Delsarte–Yudin and Cohn–Woo three-point bounds for 9 axes on ℝP⁴ with the logarithmic repulsion −ln r

N = 9 undirected axes in ℝ⁵ act as classical particles. Two at an angle θ have the distance r = sin θ. The energy E sums −ln r over all 36 pairs, and E₀ is its minimum.

Bounds are rounded outwards (lower ones down, upper ones up). The percentages that pairs and triples leave or close come from the printed bounds.

With t = cos²θ, a pair has f(t) = −½ ln(1 − t). The zonal polynomials of ℝP⁴ are P₁ = (5t − 1)/4, P₂ = (21t² − 14t + 1)/8, P₃ = (429t³ − 495t² + 135t − 5)/64, P₄ = (2431t⁴ − 4004t³ + 2002t² − 308t + 7)/128, … By the addition theorem, each structure factor S_k = 1 + (2/9) Σ_pairs P_k(t) is a sum of squares. For h = Σ c_k P_k,
E = 40.5 c₀ − 4.5 h(1) + Σ_pairs (f − h) + 4.5 Σ_(k≥1) c_k S_k,
so E₀ ≥ 40.5 c₀ − 4.5 h(1) if h ≤ f and c₁, c₂, … ≥ 0.

Where should h touch f? The uniform moments are ⟨t^j⟩ = 1/5, 3/35, … If S₁ to S_m vanished, a particle's 8 partners would have Σ t^j = 9⟨t^j⟩ − 1 = 4/5, −8/35, … up to j = m. Rule m, the Gauss or Radau quadrature for these sums, puts w partners at each root t of a polynomial. As f's derivatives are nonnegative, its Hermite interpolant there is an h ≤ f. Each has c_k ≥ 0, and proves E₀ ≥ 4.5 Σ w f. The last column is the rule's own 1 + Σ w P_(m+1)(t), which no real configuration can make negative. All entries are calculated from the unrounded t and w.
m | polynomial | t (w) | f(t) | lower bound | S_(m+1)
1 | 10t − 1 | 1/10 (8) | 0.05268 | 1.8964 | 0.81
At m = 2, the rule has a root outside (0, 1). Rule 1 has S₃ = 1.5, S₄ = 0.53, S₅ = 1.3, S₆ = 0.90, S₇ = 0.94, and nothing negative up to k = 12, so by duality those degrees add nothing.

The tangent at t = 0.1 is, to 5 decimals,
h = 0.05268 + 0.55556(t − 0.1)
= −0.00288 + 0.55556t
= 0.10824 + 0.44444 P₁.
Here f − h = (t − 0.1)² f⁽²⁾(ξ)/2 ≥ 0, h(1) = 0.55268 and E₀ ≥ 1.896.

Rule 1 needs equiangular axes with Σ_z (x·z)(z·y) = (9/5) x·y. Among the 7 triangles on a pair, positive minus negative products of cosines would number (−1/5)/√t = −0.6325, so 3.1838 would be positive, which isn't an integer. About one particle, each of its partners would see others at azimuthal cosines 0.24 (×3.184), −0.462 (×3.816), so (from the unrounded values) their structure factors on S³ would start 0, 0, 1.33, 0.59, 1.36, 1.66.

For three distinct particles x, y, z let u = x·y, v = x·z, p = y·z − uv and q = (1 − u²)(1 − v²). The zonal polynomials of the azimuths about x become Q₀ = 1, Q₁ = p, Q₂ = (4p² − q)/3, Q₃ = 2p³ − pq, Q₄ = (16p⁴ − 12p²q + q²)/5, Q₅ = (16p⁵ − 16p³q + 3pq²)/3, … Averaged over triples, for i, j of the parity of k, M_k[i, j] = 7⟨u^i v^j Q_k⟩ + ⟨u^(i+j) (1 − u²)^k⟩ is positive semidefinite, by the same addition theorem, and the Gram determinant requires q ≥ p². A semidefinite program adds this up to total degree D, and interval arithmetic verifies its bound (D = 20 lost precision and is left out).
D | moments | nearest shells t (w) with w > 0.06, uncertified | lower bound | seconds
8 | 14 | 0.1 (8) | no gain | 0.1
12 | 33 | 0.1 (8) | no gain | 0.2
16 | 63 | 0.1 (8) | no gain | 0.8

The best of 1000 numerical descents has, numerically, 2 kinds of site (6 + 3). Its pairs lie at t = 0.040 (×6), 0.046 (×3), 0.049 (×3), 0.061 (×6), 0.142 (×12), 0.168 (×6), where f = 0.02054, 0.02360, 0.02514, 0.03127, 0.07648, 0.09206 (at the unrounded t). Its verified energy gives 1.8964 ≤ E₀ ≤ 1.9273. Random positions average 5.047, so the correlation energy (the amount that the upper bound saves) is 3.120. Pairs alone leave 0.99% of the correlation energy. Triples close 0% of that at D = 8, 0% at D = 12 and 0% at D = 16, leaving 0.99%.